Flux 0 or π in the Hubbard model on a chain with four-rings, hexagons and five sites per cell

Spin-½ electrons move on an infinite one-dimensional lattice with sites A, B, C, D and E in each cell. Each cell's bonds, with the far end's cell offset in brackets, are of three types:
  α: A–B, A–D, B–C, C–D
  β: B–E, D–E
  γ: A–C(1), C–A(1)
Coordination numbers are 4 for A and C, 3 for B and D, and 2 for E.

  H = −Σ_bonds t T_ij + Σ_sites U d_i,

with T_ij = Σ_σ (c†_iσ c_jσ + h.c.), n_i = n_i↑ + n_i↓ and d_i = n_i↑ n_i↓. Here t = 1 and U = 2. In a second model t has the opposite sign on D–E, in every cell. Which has the lower ground-state energy per site e, at n = 1/5, 2/5, 4/5, 1 and 6/5 electrons per site?

Bounds are rounded outwards (lower ones down, upper ones up). Gaps come from the printed numbers.

Only the product of signs around a ring matters. The mean diagonal element of the k-th power of the matrix −t_ij sums closed walks of k steps. For k = 2 to 6 it is 3.2, 0, 23.2, 0 and 200 in the first model, and 3.2, 0, 16.8, 0 and 123.2 in the second, so rings of four sites tell them apart.

Lower bounds come from Anderson's argument. In a symmetry-averaged state equivalent terms have equal means, so one cell of H − μ Σ n_i has the same mean as any cluster operator h with the same total coefficient for each type of term. That mean is at least the lowest level of h over all particle numbers. The equivalent sites are A ~ C and B ~ D. In the second model the symmetries may change signs of c, so within a type a hopping on a reversed bond counts with a minus sign. The coefficients are optimized on the sites A0 B0 E0 C1, and then on A0 C0 A1 B1 C1 D1 E1 A2, there with T_ij and S_i·S_j allowed on further pairs (S_i the spin at i), in 29 s a point. Sites are named by position, so B1 is site B of cell 1. Upper bounds are from matrix-product states of bond dimension up to 56. The gap between the two is given relative to the energy that the upper bound gains over uncorrelated sites, filled at random so as to minimize just the on-site terms.

For the first model at n = 4/5, with sites numbered from 1 as listed, the coefficients on four sites, at μ = −0.26, round to
  h = −4 T_12 − 2 T_23 − 2 T_14 + 3.99 d_1 + 0.01 d_4 + 4 d_2 + 2 d_3 + 0.21 n_1 + 0.31 n_4 + 0.52 n_2 + 0.26 n_3.
With 0, 1, 2, … electrons the lowest levels are about 0.00, −4.48, −7.78, −8.049, −8.050, −6.27, −3.71, 3.70, 12.60. The proved minimum gives e ≥ [−8.0501 − 0.26 × 4]/5 ≥ −1.819. A separate certificate, not shown, has less rounded coefficients, and its own minimum over all particle numbers gives −1.818.

The table's other lower bounds, including all those on 8 sites, come from separate certificates that are not shown. Unless stated otherwise, what follows uses the better lower bound in each row.
n | model | lower bound, 4 sites | lower bound, 8 sites | upper bound | uncorrelated sites | gap
1/5 | first | −0.683 | −0.664 | −0.587 | 0 | 13%
1/5 | second | −0.683 | −0.622 | −0.530 | 0 | 17%
2/5 | first | −1.287 | −1.033 | −0.968 | 0 | 6.7%
2/5 | second | −1.287 | −0.921 | −0.807 | 0 | 14%
4/5 | first | −1.818 | −1.183 | −1.049 | 0 | 13%
4/5 | second | −1.818 | −1.297 | −1.169 | 0 | 11%
1 | first | −1.808 | −1.062 | −0.959 | 0 | 11%
1 | second | −1.808 | −1.265 | −1.190 | 0 | 6.3%
6/5 | first | −1.418 | −0.783 | −0.649 | 0.400 | 13%
6/5 | second | −1.418 | −0.897 | −0.769 | 0.400 | 11%

The second energy minus the first lies, at
  n = 1/5: between −0.622 + 0.587 = −0.035 and −0.530 + 0.664 = 0.134, so these bounds do not decide. The trial energies differ by 0.057.
  n = 2/5: between −0.921 + 0.968 = 0.047 and −0.807 + 1.033 = 0.226, so the first model is lower.
  n = 4/5: between −1.297 + 1.049 = −0.248 and −1.169 + 1.183 = 0.014, so these bounds do not decide. The trial energies differ by −0.12.
  n = 1: between −1.265 + 0.959 = −0.306 and −1.190 + 1.062 = −0.128, so the second model is lower.
  n = 6/5: between −0.897 + 0.649 = −0.248 and −0.769 + 0.783 = 0.014, so these bounds do not decide. The trial energies differ by −0.12.
The 4-site bound has no ring in it, so it cannot tell the models apart. By continuity the two energies cross between n = 2/5 and 1.